Combining N-representability conditions on a budget: the valence electrons of TiH₃⁺ with its Ti–H2, Ti–H3 and Ti–H4 bonds stretched to 2.70 Å

TiH₃⁺, trigonal planar at the metal, with its Ti–H2, Ti–H3 and Ti–H4 bonds stretched from 1.73 to 2.70 Å. It lies in the xz plane. We keep 6 electrons in 9 atom-centred combinations of RHF/def2-SVP orbitals, and freeze the other 18. They are 1 = sd(Ti→H2), 2 = s(H2), 3 = sd(Ti→H3), 4 = s(H3), 5 = sd(Ti→H4), 6 = s(H4), 7 = sd(Ti), 8 = dxy(Ti), 9 = dyz(Ti).

H = Σ h_pq E_pq + ½ Σ (pq|rs)(E_pq E_rs − δ_qr E_ps), where E_pq = a_p†a_q + b_p†b_q, and a and b annihilate up and down electrons. Our bounds are for this finite model, defined by these rounded integrals, with h_pq = h_qp, (pq|rs) = (qp|rs) = (rs|pq) and all others zero. Repulsion integrals under 8 were replaced by their mean field. All energies are in millihartree.
h11 = −2018, h22 = −1549, h33 = −2018, h44 = −1549, h55 = −2018, h66 = −1549, h77 = −2061, h88 = −2161, h99 = −2161, h12 = −49, h13 = 148, h14 = −18, h15 = 148, h16 = −18, h17 = 109, h23 = −18, h24 = 8, h25 = −18, h26 = 8, h27 = −4, h34 = −50, h35 = 148, h36 = −18, h37 = 109, h45 = −18, h46 = 8, h47 = −4, h56 = −50, h57 = 109, h67 = −4
(11|11) = 485, (11|22) = 235, (11|33) = 448, (11|44) = 192, (11|55) = 448, (11|66) = 192, (11|77) = 466, (11|88) = 496, (11|99) = 515, (22|22) = 606, (22|33) = 192, (22|44) = 123, (22|55) = 192, (22|66) = 123, (22|77) = 195, (22|88) = 198, (22|99) = 207, (33|33) = 485, (33|44) = 235, (33|55) = 448, (33|66) = 192, (33|77) = 466, (33|88) = 510, (33|99) = 501, (44|44) = 606, (44|55) = 192, (44|66) = 123, (44|77) = 195, (44|88) = 205, (44|99) = 200, (55|55) = 485, (55|66) = 235, (55|77) = 466, (55|88) = 510, (55|99) = 501, (66|66) = 606, (66|77) = 195, (66|88) = 205, (66|99) = 200, (77|77) = 552, (77|88) = 558, (77|99) = 558, (88|88) = 635, (88|99) = 587, (99|99) = 635
(12|12) = 9, (13|13) = 27, (15|15) = 27, (17|17) = 26, (18|18) = 17, (19|19) = 21, (34|34) = 9, (35|35) = 27, (37|37) = 26, (38|38) = 20, (39|39) = 18, (56|56) = 9, (57|57) = 26, (58|58) = 20, (59|59) = 18, (78|78) = 17, (79|79) = 17, (89|89) = 24
(11|13) = −59, (11|15) = −59, (11|17) = −51, (11|34) = −11, (11|35) = −62, (11|37) = −40, (11|56) = −11, (11|57) = −40, (22|14) = −9, (22|16) = −9, (22|23) = 12, (22|24) = 8, (22|25) = 12, (22|26) = 8, (22|35) = −8, (33|12) = −11, (33|13) = −59, (33|15) = −62, (33|17) = −40, (33|35) = −59, (33|37) = −51, (33|56) = −11, (33|57) = −40, (33|89) = −8, (44|14) = 12, (44|15) = −8, (44|23) = −9, (44|24) = 8, (44|36) = −9, (44|45) = 12, (44|46) = 8, (55|12) = −11, (55|13) = −62, (55|15) = −59, (55|17) = −40, (55|34) = −11, (55|35) = −59, (55|37) = −40, (55|57) = −51, (55|89) = 8, (66|13) = −8, (66|16) = 12, (66|25) = −9, (66|26) = 8, (66|36) = 12, (66|45) = −9, (66|46) = 8, (77|12) = −12, (77|13) = −60, (77|15) = −60, (77|17) = −52, (77|34) = −12, (77|35) = −60, (77|37) = −52, (77|56) = −12, (77|57) = −52, (88|12) = −13, (88|13) = −73, (88|15) = −73, (88|17) = −48, (88|34) = −13, (88|35) = −66, (88|37) = −61, (88|47) = 8, (88|56) = −13, (88|57) = −61, (88|67) = 8, (99|12) = −13, (99|13) = −68, (99|15) = −68, (99|17) = −65, (99|27) = 9, (99|34) = −13, (99|35) = −75, (99|37) = −52, (99|47) = 8, (99|56) = −13, (99|57) = −52, (99|67) = 8
(13|15) = 13, (13|17) = 8, (13|35) = 13, (13|37) = 8, (13|57) = 14, (15|17) = 8, (15|35) = 13, (15|37) = 14, (15|57) = 8, (17|35) = 14, (35|37) = 8, (35|57) = 8

What is the best lower bound on the energy E of the lowest singlet that we can find, if the conditions that we add to P, Q and G may cost 8000 in all? The variational 2-RDM (two-electron reduced density matrix) lower bound, or bootstrap, is a semidefinite program. Its unknowns are the one- and two-body moments (expectation values), and it minimizes ⟨H⟩ under conditions that the true state meets. The moments that it finds, the minimizer, need not be those of any state. They can be taken real, and averaged over spin rotations and the changes of orbitals' signs that leave H unchanged. We start with the sum rules ⟨N⟩ = 6, ⟨E_pq N⟩ = 6⟨E_pq⟩ and ⟨S²⟩ = 0, and with ⟨O†O⟩ ≥ 0 for every O that removes two electrons (the P condition), adds two (Q) or moves one (G).

For orbital 1, say, n1 = E11, q1 = n1 − 1, S1 is its spin, and s1 projects on single occupation. A configuration lists the number of electrons in each orbital. The upper bound comes from a truncated configuration-interaction (CI) trial state, here multireference CISD (up to two electrons moved from 111111000 or 011111100), at −7387.363. Its main configurations, with their weights rounded down, are 111111000 22.7%, 011111100 20.6%, 111101100 7.8%, 110111100 7.8%, 010211100 4.5%, 011102100 4.5%. We build several such states with the help of full CI, which is affordable here, and pick one with a small error. Full CI also guides the search, by showing how much is left to gain. Numbers are computed in floating point unless they are called proved. Proved bounds are rounded outwards. Unproved energies and gains can be off by 1 in their last digit, as we round them so that they add up. Working uses the printed numbers, an expectation value given without working uses the unrounded moments, and a 0 may be a small number rounded.

P, Q and G give −7427.517, which leaves a gap of 40.154. We show a few of the moments, rounded, in units of 10⁻³. We mostly pick ones that differ a lot from the trial state's, or that a test below depends on.
moment | meaning | trial state | minimizer
n9 | electrons in dyz(Ti) | 0 | 318
q3 | excess electrons in sd(Ti→H3) | −224 | −411
q4 | excess electrons in s(H3) | 87 | 37
s1 | sd(Ti→H2) singly occupied | 550 | 580
q1q2 | excess electrons in sd(Ti→H2) times excess electrons in s(H2) | −102 | −120
S4·S9 | spin correlation of s(H3) and dyz(Ti) | 0 | −144
E53 | an electron from sd(Ti→H3) to sd(Ti→H4) | −51 | 31
Against the trial state, the minimizer changes the terms of H that move no electrons by −33.69. Among the others, it saves most on moving an electron from sd(Ti→H3) to sd(Ti→H4) (−4.72), then an electron from sd(Ti→H2) to s(H3) (−3.89), then an electron from sd(Ti→H2) to s(H4) (−3.89).

Erdahl's T1 condition is ⟨O†O + OO†⟩ ≥ 0 for any sum O of products of three annihilators. The three-body terms cancel. T2 is like T1, but for products of a creator followed by two annihilators. The negative eigenvalues of the whole T1 matrix, over spin orbitals, add up to −699 in those units, with most weight on products of the orbitals 122 (8%), 344 (8%), 566 (8%) and 346 (4%). Those of T2 add up to −7228, led by 9†34 (1%), 9†56 (1%), 3†34 (1%) and 5†56 (1%).

To find the numbered tests, we scan thousands of simple inequalities at the minimizer, and pick a few that it breaks, favouring short ones with a large estimated gain.

(1) X = −q1 − q2, or 2 less the electrons in sd(Ti→H2) and s(H2), takes integer values, so X² ≥ X.
⟨X⟩ = ⟨−q1 − q2⟩ = −(−410) − 38 = 372
⟨X²⟩ = ⟨2 − s1 − s2 + 2 q1q2⟩ = 2000 − 580 − 881 + 2(−120) = 299
⟨½X(X − 1)⟩ = ½(299) − ½(372) = −36.5, which is impossible. The trial state gives 12.3.

(2) X = −q3 − q4, or 2 less the electrons in sd(Ti→H3) and s(H3), takes integer values, so X² ≥ X.
⟨X⟩ = ⟨−q3 − q4⟩ = −(−411) − 37 = 374
⟨X²⟩ = ⟨2 − s3 − s4 + 2 q3q4⟩ = 2000 − 572 − 883 + 2(−113) = 319
⟨½X(X − 1)⟩ = ½(319) − ½(374) = −27.5, which is impossible. The trial state gives 15.2.

T2′ extends T2 by letting each of its two squares add its own single annihilators, on any of the same orbitals, to O. Braces limit O to some orbitals. Three sets in braces give the orbitals for each of O's three factors. Doublet or quartet limits O to that spin. We can ask that a few orbitals have a positive reduced density matrix, with only the electron numbers and spins that the other orbitals can complete. Its higher moments are new unknowns, shared with any other condition on those orbitals.
A condition's cost is its number of Lagrange multipliers: one for an equation or inequality, and r(r + 1)/2 for each spin block with r rows, which makes 10044 for P, Q and G. Its least eigenvalue is that of its matrix at the current minimizer, in the moments' units, with a row for each distinct product of operators. Its gain is the rise in the bound when we add it and solve again. A density matrix has a row for each allowed state. Higher moments are chosen to make the least eigenvalue as large as possible, even where kept conditions share them.
These are the candidates, each tried on its own. Some come from the tests. The others are of types drawn at random, with any orbitals picked from many choices for a large estimated gain, at this minimizer or at the one with another candidate added.
condition | cost | least eigenvalue | gain
(a) (2) for every choice of orbitals | 36 | – | 1.139
(b) (1) for every choice of orbitals | 36 | – | 1.139
(c) density matrix of {1,2,3,4} | 902 | −0.68 | 2.679
(d) quartet T2 on {2,3,4,5,6} | 1275 | −17 | 0.438
(e) density matrices of {2,4,5,6} and {3,4,5,6} | 1804 | −0.73 | 3.243
(f) T1 on {2,4,6}{1,2,5,6,7}{1,4,5,6,7} | 2143 | −36 | 2.982
(g) T2′ on {1,2,3,4} | 2928 | −23 | 0.344
(h) doublet T2 on {1,2,3,5,6,7}†{1,4}{1,2,3,4,7} | 4656 | −28 | 0.518

Do the gains add? We try some pairs.
conditions | cost | sum of their gains | gain together
(a) and (b) | 72 | 2.278 | 1.139
(a) and (h) | 4692 | 1.657 | 1.441
(b) and (f) | 2179 | 4.121 | 3.184
(b) and (g) | 2964 | 1.483 | 1.408
(c) and (e) | 2706 | 5.922 | 5.084
(c) and (g) | 3830 | 3.023 | 2.679
(c) and (h) | 5558 | 3.197 | 2.938
(d) and (e) | 3079 | 3.681 | 3.422
(d) and (f) | 3418 | 3.420 | 3.348
(d) and (g) | 4203 | 0.782 | 0.680
(e) and (f) | 3947 | 6.225 | 5.007
(g) and (h) | 7584 | 0.862 | 0.693
Of these pairs, (e) and (f) overlap most, by 1.218. No pair gains much more than its parts.

These are all the combinations that fit the budget and leave no room for another candidate.
conditions | cost | sum of their gains | gain together
(a), (b), (c), (d), (e) and (f) | 6196 | 11.620 | 5.970
(a), (b), (c), (d), (e) and (g) | 6981 | 8.982 | 5.155
(a), (b), (c), (d), (f) and (g) | 7320 | 8.721 | 4.782
(a), (b), (c), (d) and (h) | 6905 | 5.913 | 3.379
(a), (b), (c), (e), (f) and (g) | 7849 | 11.526 | 5.950
(a), (b), (c), (e) and (h) | 7434 | 8.718 | 5.176
(a), (b), (c), (f) and (h) | 7773 | 8.457 | 4.493
(a), (b), (d), (e) and (h) | 7807 | 6.477 | 3.946
(a), (b), (g) and (h) | 7656 | 3.140 | 1.607
We keep (a), (b), (c), (d), (e) and (f). Adding up the separate gains would have made the same choice.

The gap is now 34.184. What is still wrong with the minimizer?
moment | meaning | trial state | minimizer
n8 | electrons in dxy(Ti) | 0 | 212
n9 | electrons in dyz(Ti) | 0 | 312
S6·S9 | spin correlation of s(H4) and dyz(Ti) | 0 | −127
E21 | an electron from sd(Ti→H2) to s(H2) | 451 | 465
E61 | an electron from sd(Ti→H2) to s(H4) | −36 | 89
Against the trial state, the minimizer changes the terms of H that move no electrons by −23.51. Among the others, it saves most on moving an electron from sd(Ti→H2) to s(H2) (−4.67), then an electron from sd(Ti→H2) to s(H4) (−4.36), then an electron from sd(Ti→H3) to sd(Ti→H4) (−4.33).

The negative eigenvalues of T1 add up to −331, led by 229 (7%), 344 (4%), 227 (4%) and 126 (4%). Those of T2 add up to −4088, led by 9†34 (2%), 1†12 (2%), 9†56 (1%) and 3†34 (1%).

Leaving out each addition in turn would lose 0.000, 0.000, 0.881, 0.020, 1.188 and 0.815. So (2) for every choice of orbitals, for one, could now be dropped. For comparison, P, Q and G would leave 31.022 with all of T1 at a cost of 32490, or 17.873 with all of T2′ at a cost of 332028.

For the conditions that we kept, the Lagrange multipliers write H as a constant plus terms with nonnegative expectation values (a sum-of-squares certificate, too long to print). Rounding them and the trial state, checking in exact arithmetic and rounding the result outwards proves −7421.548 ≤ E ≤ −7387.363.
Evaluating the certificate in the trial state shows where the remaining gap is, rounded so as to add up: 5.611 in P, 1.456 in Q, 23.261 in G, 1.231 in the density matrix of {1,2,3,4}, 0.212 in quartet T2 on {2,3,4,5,6}, 1.756 in the density matrices of {2,4,5,6} and {3,4,5,6} and 0.657 in T1 on {2,4,6}{1,2,5,6,7}{1,4,5,6,7}. The other conditions have under 0.001 each. Full CI gives −7390.388, so 3.025 of the gap is the trial state's own error.